Casimir inequalities for the spin-1 Heisenberg ladder with second-neighbour leg bonds

Each cell n ∈ ℤ has spins aₙ and bₙ of length 1 (ħ = 1), and

H = Σₙ [4 (aₙ·aₙ₊₁ + bₙ·bₙ₊₁) + 3 aₙ·bₙ + 8 (aₙ·aₙ₊₂ + bₙ·bₙ₊₂)].

Bound the ground-state energy per cell, e, in exact rationals by adding angular momenta.

Bounds are rounded outwards (lower ones down, upper ones up), but a fraction's decimal after ≈ is rounded to the nearest. The gap and percentages come from the printed bounds.

Averaged over n, let x = ⟨aₙ·aₙ₊₁ + bₙ·bₙ₊₁⟩/2, y = ⟨aₙ·bₙ⟩ and z = ⟨aₙ·aₙ₊₂ + bₙ·bₙ₊₂⟩/2, so that e = 8x + 3y + 16z. A block here is two groups of spins, with one coupling inside each and one between them. The pairs in a group of total length A add up to [A(A + 1) − Σs(s + 1)]/2, and groups of lengths A ≥ B have a scalar product in [−B(A + 1), AB]. A block's lowest level, averaged over its images under the lattice's symmetries, is a linear inequality on the means, and a linear program combines these.

Single bonds give x ≥ −2, y ≥ −2 and z ≥ −2, so e ≥ −16 − 6 − 32 = −54.

Blocks of three spins:
- With a₁ + a₃ of length 0, 1 or 2, a₂·(a₁ + a₃) + 2 a₁·a₃ is at least 0 − 4 = −4, −2 − 2 = −4 or −3 + 2 = −1, so x + z ≥ −2 (the last optimum had −4).
- a₁·(b₁ + a₃) ≥ −1×(2 + 1), so y + z ≥ −3 (was −4).
- a₃·(a₁ + a₅) ≥ −1×(2 + 1), so z ≥ −3/2 (was −2).
Then e = 8(x + z) + 3(y + z) + 5z ≥ −16 − 9 − 15/2 = −65/2 = −32.5. An optimal point is x = −1/2, y = −3/2, z = −3/2.

Blocks of four spins:
- With a₂ + a₃ of length 0, 1 or 2, 2 (a₁ + a₄)·(a₂ + a₃) + 3 a₂·a₃ is at least 0 − 6 = −6, −6 − 3 = −9 or −12 + 3 = −9, so 7x + 4z ≥ −9 (was −19/2).
- a₃·(a₁ + b₃ + a₅) ≥ −1×(3 + 1), so y + 2z ≥ −4 (was −9/2).
Then e = (8/7)(7x + 4z) + 3(y + 2z) + (38/7)z ≥ −72/7 − 12 − 57/7 = −213/7 ≈ −30.4286. An optimal point is x = −3/7, y = −1, z = −3/2. Such blocks of five or six gain nothing in x, y and z alone.

Bring in the uncoupled p = ⟨aₙ·aₙ₊₃ + bₙ·bₙ₊₃⟩/2 and q = ⟨aₙ·aₙ₊₄ + bₙ·bₙ₊₄⟩/2, which must cancel in the end:
- With a₁ + a₂ + a₄ + a₅ of length 0, 1, 2, 3 or 4, 3 a₃·(a₁ + a₂ + a₄ + a₅) + a₁·a₂ + a₁·a₄ + a₁·a₅ + a₂·a₄ + a₂·a₅ + a₄·a₅ is at least −4, −9, −10, −10 or −9, so 8x + 7z + 2p + q ≥ −10.
- With a₁ + a₂ of length 0, 1 or 2, −2 a₅·(a₁ + a₂) + a₁·a₂ is at least 0 − 2 = −2, −2 − 1 = −3 or −4 + 1 = −3, so x − 2p − 2q ≥ −3.
- With a₁ + a₅ of length 0, 1 or 2, 2 a₃·(a₁ + a₅) + a₁·a₅ is at least 0 − 2 = −2, −4 − 1 = −5 or −6 + 1 = −5, so 4z + q ≥ −5.
Then e = (8/9)(8x + 7z + 2p + q) + (8/9)(x − 2p − 2q) + 3(y + 2z) + (2/9)z + (8/9)(4z + q) ≥ −80/9 − 8/3 − 12 − 1/3 − 40/9 = −85/3 ≈ −28.3333. An optimal point is x = −1/6, y = −1, z = −3/2, p = 5/12, q = 1.

All two-group blocks of up to six among nine consecutive spins (ordered a₁, b₁, a₂, …), with 9 unknowns, give e ≥ −169/6 ≈ −28.1667 from 5 inequalities, a separate certificate that is not printed. The uncoupled p and q were picked with hindsight, by trying subsets of the means in this program's certificate.

From above, take products of blocks in which two groups at full length are coupled to their least total spin. The projection theorem gives the moments, and a bond between blocks has their product. Periods of 1, 2, 3 and 4 cells were searched.
- Single spins, repeated every four cells: point a₁, b₂, b₃, a₄ up and b₁, a₂, a₃, b₄ down. Then x = (−4×1 + 4×1)/8 = 0, y = −1 and z = −1, so e ≤ −19.
- Pairs: nothing lower was found.
- Up to four spins: nothing lower was found.

Numerically, locally translation-invariant density matrices on 7 spins certify e ≥ −32.791 (0.4 s for the best cluster tried), and a matrix-product state of bond dimension 32 certifies e ≤ −24.260 (3 s). The gap between the rational bounds −169/6 (from all two-group blocks) and −19 is 9.17, about 38% of |e| ≈ 24.260.

The matrix-product state has x = −0.0740, y = −0.9652, z = −1.2983, p = 0.1004 and q = 0.7780 (uncertified). Its excess over −85/3, which includes its own error, is the sum of each inequality's slack times its multiplier:

inequality | slack | multiplier | product
8x + 7z + 2p + q ≥ −10 | 1.2987 | 8/9 | 1.1544
x − 2p − 2q ≥ −3 | 1.1692 | 8/9 | 1.0393
y + 2z ≥ −4 | 0.4382 | 3 | 1.3146
z ≥ −3/2 | 0.2017 | 2/9 | 0.0448
4z + q ≥ −5 | 0.5848 | 8/9 | 0.5198

These products, from the rounded means, add up to 4.0729.

With coupling J on the z bonds, e = 8x + 3y + 2Jz. Keep to coupled pairs. Other blocks then matter too:
- a₂·(a₁ + a₃) ≥ −1×(2 + 1), so x ≥ −3/2.
- With a₁ + a₃ of length 0, 1 or 2, 2 a₂·(a₁ + a₃) + a₁·a₃ is at least 0 − 2 = −2, −4 − 1 = −5 or −6 + 1 = −5, so 4x + z ≥ −5.
- a₂·(a₁ + b₂ + a₃) ≥ −1×(3 + 1), so 2x + y ≥ −4.
- With a₂ + a₃ of length 0, 1 or 2, (a₁ + a₄)·(a₂ + a₃) + 3 a₂·a₃ is at least 0 − 6 = −6, −3 − 3 = −6 or −6 + 3 = −3, so 5x + 2z ≥ −6.

J | optimal x, y, z | e ≥
0 to 1/4 | −3/2, −1, 1 | −15 + 2J
1/4 to 2/5 | −4/3, −4/3, 1/3 | −44/3 + (2/3)J
2/5 to 16/7 | −1, −2, −1/2 | −14 − J
16/7 to 37/7 | −5/7, −2, −1 | −82/7 − 2J
37/7 to 16 | −3/7, −1, −3/2 | −45/7 − 3J